Casimir bounds for Mn₉ as a 9-site fragment of the honeycomb lattice

All 9 sites are Mn²⁺ (s = 5/2). H = Σ J Sᵢ·Sⱼ over 8 bonds (model values, cm⁻¹):
J = 3 on 1–2, 1–4, 3–4, 4–5, 5–6, 5–7, 7–8, 8–9
Bound E₀, the lowest of its 1.0×10⁷ energies, by splitting H into solvable pieces.

Bounds are rounded outwards (lower ones down, upper ones up). Gaps, the slack and its shares come from the printed numbers.

If H is a sum of pieces, E₀ is at least the sum of their lowest eigenvalues. S(A) sums the spins on the sites A, so S(A)² = Σ s(s+1) + 2Σ Sᵢ·Sⱼ. Two such spins of sizes a and b, coupled to c (written a ⊗ b → c), have S(A)·S(B) = [c(c+1) − a(a+1) − b(b+1)]/2.

Minimizing each bond, E₀ ≥ −8×3×(5/2)×(5/2 + 1) = −210. That would need S₄·S(1,3,5) = −3×8.75 = −26.25, below its minimum −21.25.

A star is a site with some of its neighbours. A linear program shares the couplings among stars:
  3 S₅·S(4,6,7) ≥ −3×(5/2)×(15/2 + 1) = −63.75
  3 S₁·S(2,4) ≥ −3×(5/2)×(5 + 1) = −45
  3 S₈·S(7,9) ≥ −3×(5/2)×(5 + 1) = −45
  3 S₃·S₄ ≥ −3×(5/2)×(5/2 + 1) = −26.25
So E₀ ≥ −63.75 − 45 − 45 − 26.25 = −180.

Any state's mean energy bounds E₀ from above. A collinear state with 2, 4, 6, 7, 9 down satisfies every bond and gives −8×18.75 = −150. In a coupled state Sᵢ acts as gᵢS(A) (projection theorem), with g = 1 at first. Joining A to B adds the energy K times the product S(A)·S(B), where K = Σ J gᵢgⱼ over the bonds between them:
  Align S(3,5) to 5: g = 1/2.
  Align S(4,6) to 5: g = 1/2.
  Align S(7,9) to 5: g = 1/2.
  S(7,9) with S₈, 5 ⊗ 5/2 → 5/2: product (8.75 − 30 − 8.75)/2 = −15, K = 2×3×(1/2) = 3, energy −45; g scales by (30 − 15)/8.75 = 12/7 and −5/7.
  S(4,6) with S(7,8,9), 5 ⊗ 5/2 → 15/2: product (63.75 − 30 − 8.75)/2 = 12.5, K = 0, energy 0; g scales by (30 + 12.5)/63.75 = 2/3 and 1/3.
  S(3,5) with S(4,6,7,8,9), 5 ⊗ 15/2 → 5/2: product (8.75 − 30 − 63.75)/2 = −42.5, K = 3×3×(1/3)×(1/2) + 3×(2/7)×(1/2) = 27/14, energy −2295/28; g scales by (30 − 42.5)/8.75 = −10/7 and 17/7.
  S₂ with S(3…9), 5/2 ⊗ 5/2 → 5: product (30 − 8.75 − 8.75)/2 = 6.25, K = 0, energy 0; g scales by 1/2 and 1/2.
  S₁ with S(2…9), 5/2 ⊗ 5 → 5/2: product (8.75 − 8.75 − 30)/2 = −15, K = 3×(1/2) + 3×(17/42) = 19/7, energy −285/7.
So E₀ ≤ −45 − 2295/28 − 285/7 = −4695/28, with S = 5/2.

method | certified E₀ | relative gap to −172.03
8 bonds | ≥ −210.00 | 22%
+ 11 stars | ≥ −180.00 | 4.6%
+ mixtures of S(A)², S(B)², S(A)·S(B) (1 s) | ≥ −180.00 | 4.6%
SDP, ⟨O†O⟩ ≥ 0 for O linear in the spins (36 moments, <0.1 s) | ≥ −210.01 | 22%
SDP, O quadratic (702 moments, 0.4 s) | ≥ −172.37 | 0.20%
collinear | ≤ −150.00 | 13%
coupled | ≤ −167.67 | 2.5%
matrix-product state (80 multiplets kept, S = 5/2, 2 s) | ≤ −172.03 | 0

Uncertified ⟨Sᵢ·Sⱼ⟩ in the matrix-product state (coupled state in brackets): −7.85 (−7.50) on 1–2, −6.67 (−6.07) on 1–4, −7.45 (−7.08) on 3–4, −6.42 (−7.08) on 4–5, −7.34 (−7.08) on 5–6, −6.84 (−6.07) on 5–7, −7.08 (−7.50) on 7–8, −7.69 (−7.50) on 8–9. The last split's slack, −172.03 + 180 = 7.97, divides among its pieces by how far their means in that state (from unrounded correlations) exceed their minima:
piece | mean | minimum | share
3 S₃·S₄ | −22.34 | −26.25 | 49%
3 S₅·S(4,6,7) | −61.8 | −63.75 | 24%
3 S₁·S(2,4) | −43.58 | −45 | 18%
3 S₈·S(7,9) | −44.32 | −45 | 9%